Sturmian bounds for H₄³⁺ as a trigonal pyramid

Nuclei 1–3 (charge 1) are at height z = 0, 2.4 from the z axis, at azimuths 0°, 120° and 240°; nucleus 4 (charge 1) is at (0,0,4.8). They are held fixed. An electron in ℝ³, at distances r₁, …, r₄ from them, has H = −½Δ − 1/r₁ − 1/r₂ − 1/r₃ − 1/r₄ in atomic units. We enclose its ground energy E.

Bounds are rounded outwards (lower ones down, upper ones up), and the ratios Mv/v up for E's lower bound and down for its upper one. Gaps and percentages of −E come from the printed bounds.

The point group C₃v makes the sites within {1–3} equivalent. The table gives the distances Rᵢⱼ, the potential of the other charges Zⱼ, and ⟨H⟩ (rounded up) in each nucleus's own 1s orbital. Distances, overlaps and matrices are shown rounded, but used unrounded.
site | to 1 | to 2 | to 3 | to 4 | Σ Zⱼ/Rᵢⱼ | 1s energy
1 | 0 | 4.16 | 4.16 | 5.37 | 0.667 | −1.16
4 | 5.37 | 5.37 | 5.37 | 0 | 0.559 | −1.05
Site 1 gives E ≤ −1.16, and merging all 4 units of charge gives E ≥ −8.

In the inner product of −½Δ + k²/2, k/rᵢ = Σₙ Pᵢₙ/n, where Pᵢₙ projects on the n² Sturmians of shell n about site i (hydrogen orbitals, all with exponent k). So H ≥ −k²/2 exactly when K = Σ ZᵢPᵢₙ/n is at most k (Birman–Schwinger). Past shell N, replacing 1/n by 1/(N+1) raises K and gives a lower bound on E, while replacing it by 0 gives an upper bound. As Σₙ Pᵢₙ = 1, either leaves a finite matrix.

For N = 1, K ≤ 2 + ½Σ ZᵢPᵢ₁, and that sum's nonzero eigenvalues are those of Mᵢⱼ = S(Rᵢⱼ)Zⱼ, with the overlap S(R) = (1+kR)e^(−kR). For a positive v, the top one lies between the least and greatest (Mv)ᵢ/vᵢ (Collatz–Wielandt). At k = 2.55, S(4.16) = 0.00029 and the rest are under 0.0005. With v = 1 the greatest ratio is 1.001. So K ≤ 2 + 1.001/2 ≤ 2.55, and E ≥ −3.25125.
For the upper bound, K ≥ Σ ZᵢPᵢ₁. At k = 1.1, S(4.16) = 0.058 and S(5.37) = 0.019. With v = 1 on {1–3} alone the least ratio is 1.115. So K reaches 1.115 ≥ 1.1, and E ≤ −0.605.

More shells, with k tuned, give these bounds in interval arithmetic. Only functions invariant under C₃v are needed, as the ground state is positive.
N | functions | tail 4/(N+1) | lower | upper | gap/(−E) | time
1 | 2 | 2 | −3.13 | −0.62 | 198% | 10 ms
2 | 7 | 4/3 | −2.01 | −0.76 | 99% | 10 ms
3 | 16 | 1 | −1.57 | −0.98 | 47% | 10 ms
4 | 31 | 4/5 | −1.39 | −1.13 | 20% | 10 ms
6 | 83 | 4/7 | −1.300 | −1.235 | 5.1% | 20 ms
8 | 174 | 4/9 | −1.283 | −1.253 | 2.4% | 40 ms
12 | 514 | 4/13 | −1.2743 | −1.2648 | 0.75% | 0.2 s
16 | 1137 | 4/17 | −1.2723 | −1.2677 | 0.36% | 1.3 s
19 | 1841 | 1/5 | −1.2716 | −1.2686 | 0.24% | 3.9 s
From N = 12 to 19 the gap falls like N^−2.5. The upper bound passes site 1's −1.16 by N = 6. An uncertified Ritz calculation in 208 Gaussians gives −1.2704.

A cut only misprices the weight beyond it. Here, uncertified, are the N = 19 trial state's weights ⟨Pᵢₙ⟩ in percent, the Gaussians' ⟨1/rᵢ⟩ = −∂E/∂Zᵢ, and the same derivative of the N = 2 lower bound.
site | n=1 | 2 | 3 | 4 | 5 | 6 | 7 | n>7 | ⟨1/rᵢ⟩ | at N=2
1 | 23.8 | 15.2 | 18.9 | 20.3 | 9.6 | 3.0 | 3.1 | 6.1 | 0.474 | 1.10
4 | 1.1 | 1.9 | 7.2 | 20.9 | 31.5 | 17.9 | 2.7 | 16.8 | 0.214 | 0.671
So ⟨−½Δ⟩ ≈ −1.270 + 3×0.474 + 0.214 ≈ 0.37. Cutting only some sites from 12 shells to 2 drops the lower bound from −1.275 to −2.001 for {1–3} (57% of −E) and −1.454 for {4} (14%).

Multiplying every length by t, at N = 12, with the nuclear repulsion U ≥ 1.280/t:
t | E | gap/(−E) | E + U at least
0.25 | [−3.3324, −3.3304] | 0.060% | 1.78
0.5 | [−2.1013, −2.0980] | 0.16% | 0.458
0.75 | [−1.5674, −1.5620] | 0.35% | 0.139
1 | [−1.2743, −1.2648] | 0.75% | 0.00570
1.25 | [−1.097, −1.079] | 1.7% | −0.0730
1.5 | [−0.985, −0.957] | 2.9% | −0.132
2 | [−0.866, −0.808] | 7.2% | −0.226